Effective mass along ∇x from the ground state's density, in a base-centred orthorhombic lattice with space group Cmc2₁

In the infinite continuum, H = −∇² + (∇²√ρ)/√ρ has ground state √ρ, where

ρ = 1 + 0.35 C₁ − 0.4 C₂ + 0.2 C₃
C₁ = cos x cos y
C₂ = cos x sin y sin z
C₃ = sin 2y cos z

The coordinates are the phases of the reciprocal basis vectors, in which ∇² = ∂x² + 0.75∂y² + 1.25∂z². For small k along ∇x the lowest band is φ|k|². Bound φ = m/m*, which is also a mean-field condensate's superfluid fraction at this density.

Bounds are rounded outwards (lower ones down, upper ones up). Percentages come from the printed numbers.

For periodic u, the state √ρ exp(iκ(x + u)) has energy κ²J, where J = ⟨ρ|∇(x + u)|²⟩ is a mean over the cell. The best u is exact to order κ², so φ = min J. Subdividing the cell proves 0.4 ≤ ρ ≤ 1.6, so φ ≥ 0.4. By Cauchy–Schwarz, any conserved current also gives a lower bound. A uniform one gives φ ≥ 1/⟨1/ρ⟩ ≥ 0.93, and straight streamlines (Leggett) the mean of each line's harmonic mean, φ ≥ 0.94. At fixed x, ρ averages to 1, so no u(x) improves on φ ≤ 1.

Any u has a residual r = ∇·ρ∇(x + u), and correcting it would lower J by exactly ⟨r (−∇·ρ∇)⁻¹ r⟩. Replacing ρ there by its extremes puts the minimum between J − R/0.4 and J − R/1.6, where R = ⟨r (−∇²)⁻¹ r⟩. These eleven waves are needed, with −∇²f = tf:

wave | t | mean square
f₁ = sin x cos y | 1.75 | 1/4
f₂ = sin x sin y sin z | 3 | 1/8
f₃ = sin x sin y cos z | 3 | 1/8
f₄ = sin 2x | 4 | 1/2
f₅ = sin x cos y sin 2z | 6.75 | 1/8
f₆ = sin 2x cos 2y | 7 | 1/4
f₇ = sin 2x sin 2y sin z | 8.25 | 1/8
f₈ = sin 2x cos 2z | 9 | 1/4
f₉ = sin x sin 3y cos z | 9 | 1/8
f₁₀ = sin 2x cos 2y cos 2z | 12 | 1/8
f₁₁ = sin x cos 3y sin 2z | 12.75 | 1/8

∇x·∇C₁ = −f₁, ∇x·∇C₂ = −f₂ and ∇x·∇C₃ = 0. So u = 0 has r = −0.35 f₁ + 0.4 f₂ and R = 0.35²×(1/4)/1.75 + 0.4²×(1/8)/3 ≈ 0.02417, giving 0.939 ≤ φ ≤ 0.985, which gains nothing from below. Next vary u in f₁ and f₂.

−∇·(C₁∇f₁) = (1/2) f₄ + (7/8) f₆
−∇·(C₂∇f₁) = (7/8) f₇
−∇·(C₃∇f₁) = (1/8) f₃ + (13/8) f₉
−∇·(C₁∇f₂) = (19/16) f₇
−∇·(C₂∇f₂) = (1/4) f₄ − (7/16) f₆ − (9/16) f₈ + (3/4) f₁₀
−∇·(C₃∇f₂) = (11/16) f₅ − (23/16) f₁₁

With coefficients c₁ and c₂, J = 1 + 0.175 c₁ − 0.1 c₂ + 0.4375 c₁² + 0.375 c₂². Near its minimum, u = −0.2 f₁ + 0.13 f₂ has J ≈ 0.97584 and
r = 0.01 f₂ + 0.005 f₃ + 0.048 f₄ − 0.017875 f₅ + 0.0385 f₆ − 0.12403125 f₇ − 0.02925 f₈ + 0.065 f₉ + 0.039 f₁₀ + 0.037375 f₁₁.
Then R ≈ 0.000697 (its largest parts being 41% from f₄, 33% from f₇ and 8.4% from f₉), so 0.9740 ≤ φ ≤ 0.9755. The best u has the symmetry of ∇x·∇ρ, and all such waves up to a cutoff give:

symmetrized waves in u | J ≤ | φ ≥ | φ ≤ | width/(1 − φ) | time
3 with t ≤ 3 | 0.9759 | 0.9740 | 0.9754 | 5.6% | 0.9 ms
7 with t ≤ 7 | 0.97548 | 0.97454 | 0.97525 | 2.8% | 0.8 ms
17 with t ≤ 11 | 0.975111 | 0.974996 | 0.975083 | 0.35% | 0.8 ms
38 with t ≤ 19.75 | 0.975068 | 0.975053 | 0.975065 | 0.048% | 1 ms
84 with t ≤ 31 | 0.97506134 | 0.97506060 | 0.97506116 | 0.0022% | 6 ms

So 1.02557669 ≤ m*/m ≤ 1.02557729. Second order in ρ − 1 gives 1 − 0.02417, which is provably too high, by about 3.1% of 1 − φ. Along ∇y, φ lies in [0.9737, 0.9738], so that direction is heavier. Along ∇z, φ lies in [0.9882, 0.9883], so that direction is lighter.

Changing the modulation gives:

ρ | second order | certified φ
1 + 0.175 C₁ − 0.2 C₂ + 0.1 C₃ | 0.9940 | [0.9939, 0.9940]
1 − 0.4 C₂ + 0.2 C₃ | 0.9933 | [0.9932, 0.9933]
1 + 0.35 C₁ + 0.2 C₃ | 0.9825 | [0.9821, 0.9822]
1 + 0.35 C₁ − 0.4 C₂ | 0.9758 | [0.9751, 0.9752]